A spin-4 Bose gas with collision energies 0, 1, 3, 4, 8: bounds for all particle numbers

N bosons of spin f = 4 share one spatial mode, so each has 9 states. With n_F the number of pairs of total spin F = 0, 2, 4, 6, 8,
H = n₂ + 3 n₄ + 4 n₆ + 8 n₈.
Bound the ground-state energy E_N for every N, and the energy per pair e = lim 2E_N/N².

Bounds are rounded outwards (lower ones down, upper ones up). Gaps and percentages come from the printed numbers, and pair fractions are rounded to sum to 1.

The energy per pair is linear in the fractions x_F of pairs with each F, and any condensate bounds it from above. In one Zeeman state the x_F are squared Clebsch–Gordan coefficients, and the energies are about 8 for |4⟩, 6.133 for |3⟩, 5.408 for |2⟩, 4.737 for |1⟩ and 4.484 for |0⟩. The lowest has x = (1/9, 100/693, 162/1001, 20/99, 490/1287). Among all superpositions of two Zeeman states, the following have the two lowest interior minima. The state √p |3⟩ + √(1 − p) |−2⟩ has (92/15) p² + (3867/715) (1 − p)² + (4219/715) p(1 − p), which is at most 4.3374 at p = 0.436. The state √p |3⟩ + √(1 − p) |−1⟩ has (92/15) p² + (4742/1001) (1 − p)² + (1018/143) p(1 − p), which is at most 4.3675 at p = 0.314. Varying all 9 amplitudes gives e ≤ 4.2965, with x ≈ (0.002, 0.199, 0.105, 0.443, 0.251).

For k = 1, …, 8, the rank-k multipole's square, N + 2 Σ R_k(F) n_F with the 6j symbol R_k(F) = 9{4 4 F; 4 4 k}, isn't negative. So G_k = Σ R_k(F) x_F ≥ −1/(N − 1), which tends to 0. Minimizing over the x_F under such conditions bounds e from below. Start from e ≥ 0 at x₀ = 1, and each time impose the violated one that gains most. Bounds come from the unrounded minima.
1. G₁ = (−20 x₀ − 17 x₂ − 10 x₄ + x₆ + 16 x₈)/20 is −1 there. Imposing G₁ ≥ 0 gives e ≥ 3.8095, at x₀ = 1/21 and x₆ = 20/21. In its place, G₃ (which was −1.0) would give 1.6278, G₇ (which was −1.0) would give 0.7971 and G₅ (which was −1.0) would give 0.6984.
2. G₃ = (−770 x₀ − 167 x₂ + 365 x₄ − 119 x₆ + 196 x₈)/770 is −15/77 there. Imposing G₃ ≥ 0 gives e ≥ 4.1118, at x₄ = 28/143, x₆ = 8/11 and x₈ = 1/13. In its place, G₂ (which was −0.44) would give 4.0493.
3. G₂ = (1540 x₀ + 883 x₂ − 230 x₄ − 791 x₆ + 784 x₈)/1540 is −4/11 there. Imposing G₂ ≥ 0 gives e ≥ 4.2952, at x₂ ≈ 0.202, x₄ ≈ 0.103, x₆ ≈ 0.444 and x₈ ≈ 0.251.
All 8 now hold. As Σ x_F = 1,
x₂ + 3 x₄ + 4 x₆ + 8 x₈ = 5528/1287 + (8237/2145) G₁ + (96/65) G₃ + (59/117) G₂ + (74/143) x₀,
so for every N, (5528/1287) N(N − 1) − (7492/1287) N ≤ 2E_N ≤ 4.2965 N(N − 1).

Unrounded, the best condensate has G₁ ≈ 0, G₂ ≈ 0.00057, G₃ ≈ 0, G₄ ≈ 0.13, G₅ ≈ 0.25, G₆ ≈ 0.032, G₇ ≈ 0.11, G₈ ≈ 0.12. With its energy rounded up to 4.2965, the excess of 0.0013 over 4.2952 comes from the certificate's terms (multiplier times value in the unrounded state), led by (74/143)·0.00181 for x₀ (72%) and (59/117)·0.000567 for G₂ (22%). The other 6% is rounding.

Any q of the bosons have at least the q-particle ground energy, so that energy per pair also bounds e. It can be taken for the plain H, or after subtracting the best multiples of the G_k.
q | levels | e ≥, plain | e ≥, with G_k | gap | time
2 | 5 | 0.0000 | 4.2952 | 0.22% | <1 ms
3 | 13 | 2.5281 | 4.2952 | 0.22% | 70 ms
4 | 33 | 2.7805 | 4.2952 | 0.22% | 0.2 s
6 | 151 | 3.4221 | 4.2952 | 0.22% | 0.3 s
8 | 526 | 3.6785 | 4.2952 | 0.22% | 0.8 s
Gaps are shares of 44/9 − 4.2965, the gain over the mean pair energy. So 4.2952 ≤ e ≤ 4.2965. With the energy capped at that upper bound, the linear program proves that the optimal condensate has x₀ ≤ 0.003 and a spin per boson, √(20 G₁), of at most 0.09.

At finite N, the bounds on E_N are:
N | ≥ (same certificate) | ≥ (linear program at this N) | ≤ (diagonalization) | ≤ (condensate)
6 | 46.9 | 47.2 | 51.4 | 64.5
8 | 96.9 | 96.9 | 103.0 | 120.4
9 | 128.4 | 128.4 | 134.0 | 154.7
12 | 248.5 | 248.5 | 257.2 | 283.6
16 | 468.8 | 468.8 | 480.0 | 515.6